Heat-bath dynamics of sequences of 5 letters with forbidden neighbours

Each site of an infinite chain holds one of a, b, c, d, e. There may be no string be, ce, dd, de, eb, ec or ed. All allowed configurations have equal weight. At rate 1 each site is redrawn given all the others. Bound the generator's gap Δ in equilibrium.

All bounds are rounded outwards (lower ones down, upper ones up). The percentage width comes from the printed bounds.

Minus the generator is H = Σhᵢ, with projectors hᵢ = 1 − (conditional average over site i). In each context, with a dot for that site, the odds of a:b:c:d:e are
1:1:1:1:1 in a·a
1:1:1:1:0 in a·b a·c b·a b·b b·c c·a c·b c·c
1:1:1:0:0 in a·d b·d c·d d·a d·b d·c d·d
1:0:0:0:1 in a·e e·a e·e
Elsewhere its value is forced.
The moves connect all fillings of 2 or more sites, so only constants are invariant.

Path coupling gives Δ ≥ κ if a one-site difference between two copies always heals faster, by κ, than it spreads. The same update rule extends to forbidden configurations, so the copies may pass through those. The difference heals at rate 1, and spreads at the total variation by which it shifts a neighbour's law. When the site beyond is a, b, c, d, e, that is:
difference | either side | worst total
a/b | 1/5, 0, 0, 0, 1/2 | 1
a/c | 1/5, 0, 0, 0, 1/2 | 1
a/d | 2/5, 1/4, 1/4, 0, 1/2 | 1
a/e | 3/5, 3/4, 3/4, 2/3, 0 | 3/2
b/c | 0, 0, 0, 0, 0 | 0
b/d | 1/4, 1/4, 1/4, 0, 0 | 1/2
b/e | 3/4, 3/4, 3/4, 2/3, 1/2 | 3/2
c/d | 1/4, 1/4, 1/4, 0, 0 | 1/2
c/e | 3/4, 3/4, 3/4, 2/3, 1/2 | 3/2
d/e | 2/3, 2/3, 2/3, 2/3, 1/2 | 4/3
So κ = 1 − 3/2 = −1/2, which fails.

H² is H plus anticommutators, and only nearby ones can be negative. They obey {hᵢ,hⱼ} ≥ −c(hᵢ + hⱼ), with c the largest canonical correlation below 1 between the two sites, given the rest. The leading cases, one for each nonzero value:
context | joint weights | c²
a··a | [[1,1,1,1,1], [1,1,1,1,0], [1,1,1,1,0], [1,1,1,0,0], [1,0,0,0,1]] | 3600x³ − 1464x² + 97x − 1 = 0, x = 0.327
a··b | [[1,1,1,1,0], [1,1,1,1,0], [1,1,1,1,0], [1,1,1,0,0], [1,0,0,0,0]] | 120x² − 25x + 1 = 0, x = (25 + √145)/240
a··d | [[1,1,1,0,0], [1,1,1,0,0], [1,1,1,0,0], [1,1,1,0,0], [1,0,0,0,0]] | 2/15
a··e | [[1,0,0,0,1], [1,0,0,0,0], [1,0,0,0,0], [1,0,0,0,0], [1,0,0,0,1]] | 3/10
b··b | [[1,1,1,1,0], [1,1,1,1,0], [1,1,1,1,0], [1,1,1,0,0], [0,0,0,0,0]] | 1/16
b··e | [[1,0,0,0,1], [1,0,0,0,0], [1,0,0,0,0], [1,0,0,0,0], [0,0,0,0,0]] | 3/8
d··e | [[1,0,0,0,1], [1,0,0,0,0], [1,0,0,0,0], [0,0,0,0,0], [0,0,0,0,0]] | 1/3
So c ≤ 0.613: H² ≥ (1 − 2c)H has coefficient −0.226 and fails.

The transfer matrix on a, b, c, d, e is [[1,1,1,1,1], [1,1,1,1,0], [1,1,1,1,0], [1,1,1,0,0], [1,0,0,0,1]]. From x(x⁴ − 4x³ − x² + 5x + 2) = 0 its top eigenvalue is 3.893, with eigenvector (1, 0.9112, 0.9112, 0.7250, 0.3457). Unrounded, these give P(a) = 0.303, P(b) = 0.251, P(c) = 0.251, P(d) = 0.159, P(e) = 0.036.

Upper bounds. A test function Σₓe^(ikx)uₓ gives Δ ≤ f/S, its Dirichlet form over its variance, per site. Below, [w] is 1 where the string w occurs and 0 elsewhere. For u = [e] at k = 0, f sums probability × rate × |change|² over one direction of each move that contributes: a(e→a)a 0.01996 × 1/5 × 1; a(e→a)e 0.006899 × 1/2 × 1; a(e→b)a 0.01996 × 1/5 × 1; a(e→c)a 0.01996 × 1/5 × 1; a(e→d)a 0.01996 × 1/5 × 1; e(e→a) 0.009284 × 1/2 × 1. S is the Fourier sum of the covariances at all distances, and both come from unrounded values. The best few distinct bounds from each length of string, with k the best multiple of π/2 or π/3 for each u:
u | mean | covariance at distance 0, 1, … | k | S | f | Δ ≤
[d] | 0.159 | 0.134, −0.0253, 0.00619 | π | 0.1995 | 0.1202 | 0.603
[e] | 0.0361 | 0.0348, 0.00798, 0.00346 | 0 | 0.06132 | 0.02406 | 0.393
[a] − [d] | 0.144 | 0.441, −0.0556, 0.0239 | π | 0.6045 | 0.3875 | 0.642
[b] − [e] | 0.215 | 0.241, 0.0276, 0.0122 | 0 | 0.3331 | 0.2137 | 0.642
[ae] | 0.0269 | 0.0261, −0.000721, 0.00105 | 0 | 0.02746 | 0.01716 | 0.625
[ee] | 0.00928 | 0.00920, 0.00230, 0.000526 | 0 | 0.01554 | 0.01167 | 0.751
Optimizing u on 2, 3, 4 sites (13, 52, 201 parameters, 0.1 s) gives Δ ≤ 0.324, 0.299, 0.296 at k = 0.

Lower bounds. Let εₘ be the least nonzero level of m consecutive terms with the worst fixed boundary. Terms more than 1 apart commute, so their products are ≥ 0, and ‖h‖ ≤ 1. Squaring the block and adding its translates, as Knabe did, then gives Δ ≥ (mεₘ − 1)/(m − 1). Gosset and Mozgunov's weights j(m + 1 − j) on the terms give (25/21)(ε₄ − 1/5) at m = 4. A semidefinite program also finds a γ for which H² − γH splits into positive m-term pieces and positive distant products, so Δ ≥ γ.
m | largest matrix | εₘ ≥ | that boundary | Knabe | Gosset–Mozgunov | unknowns in the program | γ | seconds
2 | 18 | 0.3876 | b…e | none | none | 82 | fails (≈ −0.16) | 0.08
3 | 70 | 0.3166 | a…e | none | 0.0230 | 1609 | 0.202 | 2
4 | 271 | 0.2738 | e…e | 0.0317 | 0.0878 | – | not run | 0.3

So 0.202 ≤ Δ ≤ 0.296, a width of 32% of the upper bound.